Four spin-½ fermions in a tilted quartic well, in one dimension

Four spin-½ fermions (ħ = m = 1) move in the continuum on the whole line, in the potential v(x) = 0.05x⁴ − 0.2x² + 0.5x. They have the softened dipolar repulsion w(r) = 0.5/(r² + 1)^(3/2). E is the lowest singlet, and E′ the lowest triplet.

Bounds, including those on v, orbital energies and Onsager's cost, are rounded outwards (lower ones down, upper ones up). Gaps and the percentage recovered come from the printed numbers.

Cutting the line at ±5 with Neumann conditions can only lower E, and v ≥ 23.750 outside. With one, two, three or four particles out there, their repulsion dropped and the rest bounded as below, the energy is at least 0.060 + 23.750 = 23.810, −0.611 + 2 × 23.750 = 46.889, −0.442 + 3 × 23.750 = 70.808 or 4 × 23.750 = 95.000. So a lower bound for |x| < 5 holds on the whole line, up to 23.810.

Inside the cuts, orbitals 1 to 5 have energies of at least −0.442, 0.447, 1.131, 1.967, 2.918. Dropping w gives E ≥ −2 × 0.442 + 2 × 0.447 = 0.010.

Onsager: w is positive definite, so the four particles with countercharges 1, 0.9, 0.9 and 0.9 at −2.25, −1.5, −0.5 and 0.75 have energy ≥ 0, self-terms included. In place of their repulsion, v gains w(|x + 2.25|) + 0.9w(|x + 1.5|) + 0.9w(|x + 0.5|) + 0.9w(|x − 0.75|), at a cost of ½(4 + 1² + 0.9² + 0.9² + 0.9²)w(0) + 0.9w(0.75) + 0.81w(1) + 0.81w(1.25) + 0.9w(1.75) + 0.81w(2.25) + 0.9w(3) ≤ 2.427. The new levels inside the cuts give E ≥ 2 × 0.367 + 2 × 1.075 − 2.427 = 0.457, recovering 49% of w's effect (about 0.909).

A preliminary trial state gives E ≤ 0.92. Bazley's inequality w ≥ P[P(w + c)⁻¹P]⁻¹P − c holds for any projection P and shift c > 0. If P keeps the orbital products with energy under the cutoff 0.92 + 6c, all others stay at or above 0.92, and a finite matrix gives the bound. Projected singly, the pairs in the orbitals (1,1,2,2), even or odd under exchange, would trade means for harmonic means:
pair | number | ⟨w⟩ | 1/⟨1/(w + 0.05)⟩ − 0.05
(1,1) even | 1 | 0.283 | 0.190
(1,2) odd | 3 | 0.153 − 0.065 ≈ 0.088 | 0.056
(1,2) even | 1 | 0.153 + 0.065 ≈ 0.218 | 0.111
(2,2) even | 1 | 0.194 | 0.085
First order is about 0.010 + 0.283 + 3 × 0.088 + 0.218 + 0.194 ≈ 0.969. The cutoff 1.22 keeps two singlets and gives 0.666. The best trial state's main configurations in the first eight orbitals have these uncertified weights.
orbitals | energy | in that matrix's lowest state | in the best trial state
(1,1,2,2) | −2 × 0.442 + 2 × 0.447 = 0.010 | 0.9716 | 0.9503
(1,1,2,3) | −2 × 0.442 + 0.447 + 1.131 = 0.694 | 0.0284 | 0.0362
(1,1,2,4) | −2 × 0.442 + 0.447 + 1.967 = 1.530 | left out | 0.0049
(1,2,2,3) | −0.442 + 2 × 0.447 + 1.131 = 1.583 | left out | 0.0043
(1,1,3,3) | −2 × 0.442 + 2 × 1.131 = 1.378 | left out | 0.0016
(1,2,2,4) | −0.442 + 2 × 0.447 + 1.967 = 2.419 | left out | 0.0009
(1,1,2,5) | −2 × 0.442 + 0.447 + 2.918 = 2.481 | left out | 0.0003
all others | – | under 0.0005 | 0.0015

Rayleigh–Ritz with walls at ±5 gives upper bounds, and gaps are relative to w's effect, 0.909.
c | cutoff | Neumann states | lower | upper | gap | time
0.05 | 1.22 | 2 | 0.66 | 0.95 | 32% | 40 ms
0.2 | 2.12 | 5 | 0.82 | 0.93 | 12% | 30 ms
0.5 | 3.92 | 17 | 0.895 | 0.923 | 3.1% | 40 ms
1 | 6.92 | 68 | 0.9147 | 0.9201 | 0.59% | 50 ms
2 | 12.92 | 323 | 0.91886 | 0.91942 | 0.062% | 0.12 s
3 | 18.92 | 892 | 0.91924 | 0.91936 | 0.013% | 0.67 s
So 0.91924 ≤ E ≤ 0.91936. The trial state has ⟨Σw⟩ ≈ 0.857 and largest natural occupations 1.998, 1.992, 0.008, 0.001.

The same method encloses the other states.
state | bound without w (inside the cuts) | main orbitals and weight | lower | upper | minus E
lowest triplet | 0.694 | (1,1,2,3), 98% | 1.47333 | 1.47345 | [0.55397, 0.55421]
lowest quintet | 3.103 | (1,2,3,4), 99% | 3.594262 | 3.594280 | [2.674902, 2.675040]
The ratio of the quintet's excitation energy to the triplet's lies in [4.8265, 4.8289].

Other repulsions give:
w | E | E′ − E
0.05/(r² + 1)^(3/2) | [0.10745, 0.10748] | [0.66895, 0.66900]
0.125/(r² + 1)^(3/2) | [0.24864, 0.24871] | [0.64713, 0.64727]
0.25/(r² + 1)^(3/2) | [0.47845, 0.47866] | [0.61317, 0.61357]
0.75/(r² + 1)^(3/2) | [1.33623, 1.33720] | [0.50330, 0.50537]